Zero-point isotope shift between ²⁴Mg²⁸Si and ²⁶Mg²⁸Si

The ³Σ⁻ state of ²⁴Mg²⁸Si, not rotating and with electron spin ignored, is modelled in cm⁻¹ on the whole line by

H = −3.34182 d²/dx² + V, V = 7520y² + 1400y³ − 400y⁵, y = 1 − e⁻ˣ < 1.

Here x = 1.6(r − 2.553) for a bond length r in Å, and the reduced mass 12.9138 u gives the kinetic coefficient K = 3.34182. V was fitted to CCSD(T)/def2-TZVPP energies from 2.25 to 3.16 Å (rms error 1 cm⁻¹ about its unrounded minimum) and made to keep a single well outside that range; the rounded numbers define H.

For ²⁶Mg²⁸Si (reduced mass 13.4715 u) V is the same and K = 3.20347. With E(K) the lowest eigenvalue, bound Δ = E(3.34182) − E(3.20347), and the rms spread of r in ²⁴Mg²⁸Si. All claims are about this model, not about experiment.

Bounds, including derived ones and any figure marked "at least", are rounded outwards (lower ones down, upper ones up). Percentages of Δ come from the printed bounds, and ⟨V⟩ is the printed upper bound less the kinetic energy.

Sturm's theorem gives V ≥ 6546.8(y + 0.0029)² − 0.416, a Morse curve, so at each K used below

E(K) ≥ 1.0029√(6546.8K) − K/4 − 0.416.

This is 147.0 for ²⁴Mg²⁸Si and 144.0 for ²⁶Mg²⁸Si. The state exp(−px − be⁻ˣ) has kinetic energy Kp/2. For ²⁴Mg²⁸Si, p = 47.04 and b = 47.4 give 78.5996 and ⟨V⟩ ≈ 79.1859, so E ≤ 157.7855, with energy variance 13.44. For ²⁶Mg²⁸Si, p = 48.04 and b = 48.4 give 76.9473 and ⟨V⟩ ≈ 77.5526, so E ≤ 154.4999, with energy variance 12.56. From V ≥ 6600(y + 0.008)² − 4, the next levels are at least 437.5 and 428.4. Temple's inequality subtracts 13.44/279.71 and 12.56/273.90, leaving the lower bounds 157.7374 and 154.4539.

Subtracting gives −8 ≤ Δ ≤ 14 with the Morse bound, which does not even fix the sign. But H is linear in K, so E(K) is concave, and the slope Δ/0.13835 lies between those of chords reaching a distance h further out on either side, to fictitious masses. Errors in E are then multiplied by 0.13835/h, while curvature costs more as h grows. With h = 2, the Morse formula gives E(5.34182) ≥ 185.7 and E(1.20347) ≥ 88.3, so

(185.7 − 157.7855)/2 ≤ Δ/0.13835 ≤ (154.4999 − 88.3)/2, or 1.9 ≤ Δ ≤ 4.6.

The table repeats this with three grades of bound on E, each also calculated at the fictitious masses. The last multiplies the trial state by a sextic in y (6 ms per mass), which gives [157.7716878, 157.7716888] and [154.4866688, 154.4866697] for the two real ones.

Δ from | Morse | Temple | Temple, 7 functions
subtraction | [−8, 14] | [3.237, 3.332] | [3.2850181, 3.2850200]
h = 2 | [1.9, 4.6] | [2.8, 4.2] | [2.8, 4.2]
h = 0.5 | [−0.1, 6.2] | [3.12, 3.48] | [3.13, 3.47]
h = 0.1 | [−12, 18] | [3.15, 3.41] | [3.22, 3.35]
h = 0.03 | [−47, 52] | [3.02, 3.54] | [3.243, 3.329]
h = 0.006 | [−245, 247] | [2.1, 4.4] | [3.248, 3.323]

With the Morse bound, chords at h = 2 narrow the width from 670% of Δ to 82%. With Temple's, subtraction (2.9% of Δ) beats the best chords (7.9%, at h = 0.1). With 7 functions, subtraction (5.8×10⁻⁵% of Δ) beats the best chords (2.3%, at h = 0.006). The table's best ends give 3.2850181 ≤ Δ ≤ 3.2850200 cm⁻¹. The harmonic rule √7520·(√3.34182 − √3.20347) = 3.31614 is too high by at least 0.031; less the Morse term 0.13835/4 it is 3.28155, too low by at least 0.0034.

The slope dE/dK is ⟨−d²/dx²⟩. Chords to K = 3.34182 ± 0.003, with 11 functions, put it between 23.4882 and 23.499, so Heisenberg's inequality gives Var x ≥ 1/(4·23.499). In the other direction, the sum rule Σₙ(Eₙ − E₀)|x₀ₙ|² = 3.34182 gives Var x ≤ 3.34182/(E₁ − E₀). From V ≥ 6680(y + 0.014)² − 11, E₂ ≥ 725, and Lehmann's method with 10 functions proves E₁ − E₀ ≥ 311.792. Dividing by the scale 1.6 Å⁻¹, the rms spread of r in ²⁴Mg²⁸Si lies in [6.446, 6.471] pm. A grid solution has 6.459 pm, with 0.73% of the sum rule beyond n = 1 (both uncertified). The harmonic value 6.4166 pm is too low by at least 0.029 pm.

Gaps and ratios use the printed bounds unless stated. Intermediate decimals and uncertified values are each rounded from full precision.